Charge transfer with three strictly correlated electrons on 7 sites of a square lattice

A finite lattice model has three electrons, at most one per site. The sites are A (1,0), B (2,0), C (0,1), D (1,1), E (2,1), F (0,2), G (1,2):

    A B
  C D E
  F G

The softened Coulomb pair energy 500/√(r² + 9) is rounded to w = 158, 151, 139, 134, 121 at squared distances r² = 1, 2, 4, 5, 8. For 0 ≤ x ≤ 0.9 the mean occupations are ρ = A 1 − x, B 0.1 + x, C 0.35, D 0.75, E 0.3, F 0.2, G 0.3. A plan is a mixture of configurations (lists of occupied sites) with these means, and V(x) is the least mean repulsion of any plan.

The pair energies are
    B   C   D   E   F   G
A 158 151 158 151 134 139
B     134 151 158 121 134
C         158 139 158 151
D             158 151 158
E                 134 151
F                     158

Lower bounds. For a potential u on the sites, let c be the least of repulsion minus summed u over the 35 configurations. Averaging over a plan gives V(x) ≥ c + Σ u_i ρ_i(x), a line of slope u_B − u_A. Each u below is optimal at the stated x, and a configuration that attains c is in brackets.
1. At x = 0, u = (44, 20, 24, 50, 24, 0, 12) has c = 413 − 64 = 349 (ABF) and Σuρ = 102.7 − 24x, so V ≥ 451.7 − 24x.
2. At x = 0.9, u = (44, 44, 20, 56, 44, 0, 20) has c = 467 − 144 = 323 (ABD) and Σuρ = 116.6, so V ≥ 439.6.
3. Lines 1 and 2 cross at x ≈ 0.50, where u = (36, 24, 20, 48, 32, 0, 20) has c = 431 − 80 = 351 (ABG) and Σuρ = 97 − 12x, so V ≥ 448 − 12x.
4. Lines 1 and 3 cross at x ≈ 0.31, where u = (40, 24, 22, 48, 30, 0, 18) has c = 413 − 64 = 349 (ABF) and Σuρ = 100.5 − 16x, so V ≥ 449.5 − 16x.
5. Lines 2 and 3 cross at x = 0.7, where u = (36, 28, 20, 48, 36, 0, 20) has c = 431 − 84 = 347 (ABG) and Σuρ = 98.6 − 8x, so V ≥ 445.6 − 8x.
6. Lines 1 and 4 cross at x ≈ 0.28, where u = (40, 18, 22, 48, 24, 0, 12) has c = 413 − 58 = 355 (ABF) and Σuρ = 96.3 − 22x, so V ≥ 451.3 − 22x.
7. Lines 3 and 4 cross at x ≈ 0.38, where u = (38, 24, 20, 48, 30, 0, 18) has c = 413 − 62 = 351 (ABF) and Σuρ = 97.8 − 14x, so V ≥ 448.8 − 14x.

Upper bounds. At both ends, and wherever the highest line changes, a plan attains it:
x = 0: 0.3 ADG + 0.2 ACD + 0.15 ACE + 0.15 ADE + 0.1 ABF + 0.1 ADF costs 0.3·455 + 0.2·467 + 0.15·441 + 0.15·467 + 0.1·413 + 0.1·443 = 451.7.
Lines 1 and 6, x = 0.4/2 = 0.2: 0.3 ADG + 0.2 BCD + 0.15 ACE + 0.15 ADE + 0.1 ABF + 0.1 ADF costs 0.3·455 + 0.2·443 + 0.15·441 + 0.15·467 + 0.1·413 + 0.1·443 = 446.9.
Lines 6 and 4, x = 1.8/6 = 0.3: 0.3 ADG + 0.3 BCD + 0.15 ADE + 0.1 ABF + 0.1 AEF + 0.05 ACE costs 0.3·455 + 0.3·443 + 0.15·467 + 0.1·413 + 0.1·419 + 0.05·441 = 444.7.
Lines 4 and 7, x = 0.7/2 = 0.35: 0.35 BCD + 0.25 ADG + 0.15 ADE + 0.15 AEF + 0.05 ABF + 0.05 ABG costs 0.35·443 + 0.25·455 + 0.15·467 + 0.15·419 + 0.05·413 + 0.05·431 = 443.9.
Lines 7 and 3, x = 0.8/2 = 0.4: 0.35 BCD + 0.2 ADG + 0.15 ADE + 0.15 AEF + 0.1 ABG + 0.05 BDF costs 0.35·443 + 0.2·455 + 0.15·467 + 0.15·419 + 0.1·431 + 0.05·423 = 443.2.
Lines 3 and 5, x = 2.4/4 = 0.6: 0.35 BCD + 0.2 BDG + 0.15 ADE + 0.15 AEF + 0.1 ABG + 0.05 BDF costs 0.35·443 + 0.2·443 + 0.15·467 + 0.15·419 + 0.1·431 + 0.05·423 = 440.8.
Lines 5 and 2, x = 6/8 = 0.75: 0.2 BCD + 0.2 BDF + 0.2 BDG + 0.15 ADE + 0.15 BCE + 0.1 ABG costs 0.2·443 + 0.2·423 + 0.2·443 + 0.15·467 + 0.15·431 + 0.1·431 = 439.6.
x = 0.9: 0.3 BDG + 0.25 BCE + 0.2 BDF + 0.1 ABD + 0.1 BCD + 0.05 BDE costs 0.3·443 + 0.25·431 + 0.2·423 + 0.1·467 + 0.1·443 + 0.05·467 = 439.6.
Mixing neighbouring plans attains it in between, so V is exact throughout. Its greatest sag below its end-to-end chord is 3.12, and relative to that the largest gap was 75% with 2 lines, 13% with 3 or 4, 4.8% with 5 and 1.6% with 6.

At a kink two potentials are optimal, so their difference stops a combination of counts n from fluctuating:
x | slope | in every optimal plan
0.2 | −24 → −22 | n(EFG) − n(A) = 0
0.3 | −22 → −16 | n(BEG) = 1
0.35 | −16 → −14 | n(AC) = 1
0.4 | −14 → −12 | n(EG) − n(A) = 0
0.6 | −12 → −8 | n(BE) = 1
0.75 | −8 → 0 | 2n(B) + n(ADE) = 3
For any bias b between −8 and 0, V(x) − bx is least at x = 0.75.